Closed-walk bounds for the Γ-matrix Kitaev model on the line graph of the NbO net, K = (1, 1)

Eight-level systems, each with seven anticommuting Hermitian matrices Γ that square to 1, sit on the infinite line graph of the NbO net (a site on each of its bonds, with two sites joined if those bonds meet). Its 3D cell has six sites (A1 to A6), and A4(−1,−1,−1) is A4 shifted by (−1,−1,−1) cells. Each cell's 18 bonds form two symmetry classes:
class 1, K₁ = 1: A1–A2, A1–A3, A1–A4, A1–A5, A2–A4(−1,−1,−1), A2–A5(0,−1,0), A2–A6(−1,−1,0), A3–A4(−1,0,0), A3–A5(0,0,1), A3–A6(−1,−1,0), A4–A6, A5–A6 (making a connected net)
class 2, K₂ = 1: A1–A6, A1–A6(−1,−1,0), A2–A3, A2–A3(0,−1,−1), A4–A5, A4–A5(1,0,1) (making chains)
A site uses a different Γ for each of its bonds in H = Σ K ΓᵢΓⱼ. Bound the ground-state energy per site, e, without assuming a flux sector.

Bounds are rounded outwards (lower ones down, upper ones up), and any percentage after “over” down. Gaps come from the printed bounds.

Kitaev's mapping turns H into free Majorana fermions with conserved bond signs uᵢⱼ = −uⱼᵢ = ±1. For the best signs, e = −⟨|ε|⟩/2, averaged over the eigenvalues ε of Mᵢⱼ = iKuᵢⱼ. Row sums show |ε| ≤ 6. The moments μₙ = ⟨εⁿ⟩ count closed walks, and odd loops cancel against their reverses. Let w₁, w₂, w₃ be the mean product of iu around these loops, from −1 (π flux) to 1:
w₁: A1–A4–A5–A6, six squares a cell
w₂: A1–A4–A6–A5, three squares a cell
w₃: A1–A2–A5(0,−1,0)–A6(0,−1,0)–A3(1,0,0)–A4, four hexagons a cell
With ΣK² = 6 at A1,
  μ₂ = 6
  μ₄ = 66 + 8w₁ + 4w₂
  μ₆ = 864 + 216w₁ + 108w₂ + 8w₃
  μ₈ = 12318 + 4624w₁ + 2312w₂ + 320w₃ + 1096v
where −1 ≤ v ≤ 1 averages the 357 further loops a cell that 8 steps can trace.

Cauchy–Schwarz gives e ≥ −√μ₂/2 ≥ −1.2248. An even polynomial that touches t = |ε| from above at 3/2 and 7/2 uses more:
  53361 + 36892t² − 2192t⁴ + 64t⁶ − 84000t = (2t − 3)²(2t − 7)²(121 + 40t + 4t²) ≥ 0.
Averaging gives 84000⟨|ε|⟩ ≤ 185337 − 3712w₁ − 1856w₂ + 512w₃, which is at most 191417, at w₁ = −1, w₂ = −1 and w₃ = 1. So e ≥ −191417/168000 > −1.1394.

For a trial sector, take u = 1 along each bond as listed, but −1 on A1–A3, A1–A5, A3–A4(−1,0,0) and A2–A3(0,−1,−1), repeated in every cell. Then w₁ = −1, w₂ = −1 and w₃ = 1, and this sector has μ₄ = 54 and μ₆ = 548. Hölder's inequality gives e ≤ −√(μ₂³/μ₄)/2 ≤ −1.0000, and polynomials under |ε| of degree 8 and 32 give −1.0792 and −1.1187. An uncertified band sum is −1.1197.

Any even polynomial above |ε| on [0, 6] bounds e from below once every loop is given its worst flux. A linear program picks one of each degree, and Sturm's theorem checks it. The last two columns describe the uncertified optimum, and like the gap they use the loop relations.
degree | loop types | e ≥ | with loop relations | relative gap to −1.1187 | touches at t | w₁, w₂, w₃
2 | 0 | −1.2248 | −1.2248 | 9.5% | 2.4 | –
4 | 2 | −1.1980 | −1.1980 | 7.1% | 2.3, 6.0 | −1, −1
6 | 3 | −1.1363 | −1.1363 | 1.6% | 1.4, 3.2 | −1, −1, 1
8 | 18 | −1.1363 | −1.1346 | 1.4% | 1.4, 3.2, 6.0 | −1, −1, 1
10 | 163 | −1.1363 | −1.1293 | 0.95% | 1.3, 2.9, 3.5 | −0.91, −1, 1
The 1780 loop relations at degree 10 are among the linear inequalities that follow when two loops' signs fix that of a third.

The best lower bound is the table's entry for degree 10 with loop relations, from a separate polynomial that isn't printed. So −1.1293 ≤ e ≤ −1.1187. At degree 10 with the loop relations, w₁ ≥ −0.15 would force e ≥ −1.1186, so over 57% of those squares have π flux; and w₂ ≥ −0.32 would force e ≥ −1.1186, so over 66% of those squares have π flux. The 0.0106 between the bounds is too wide for this energy argument to fix the sign of w₃.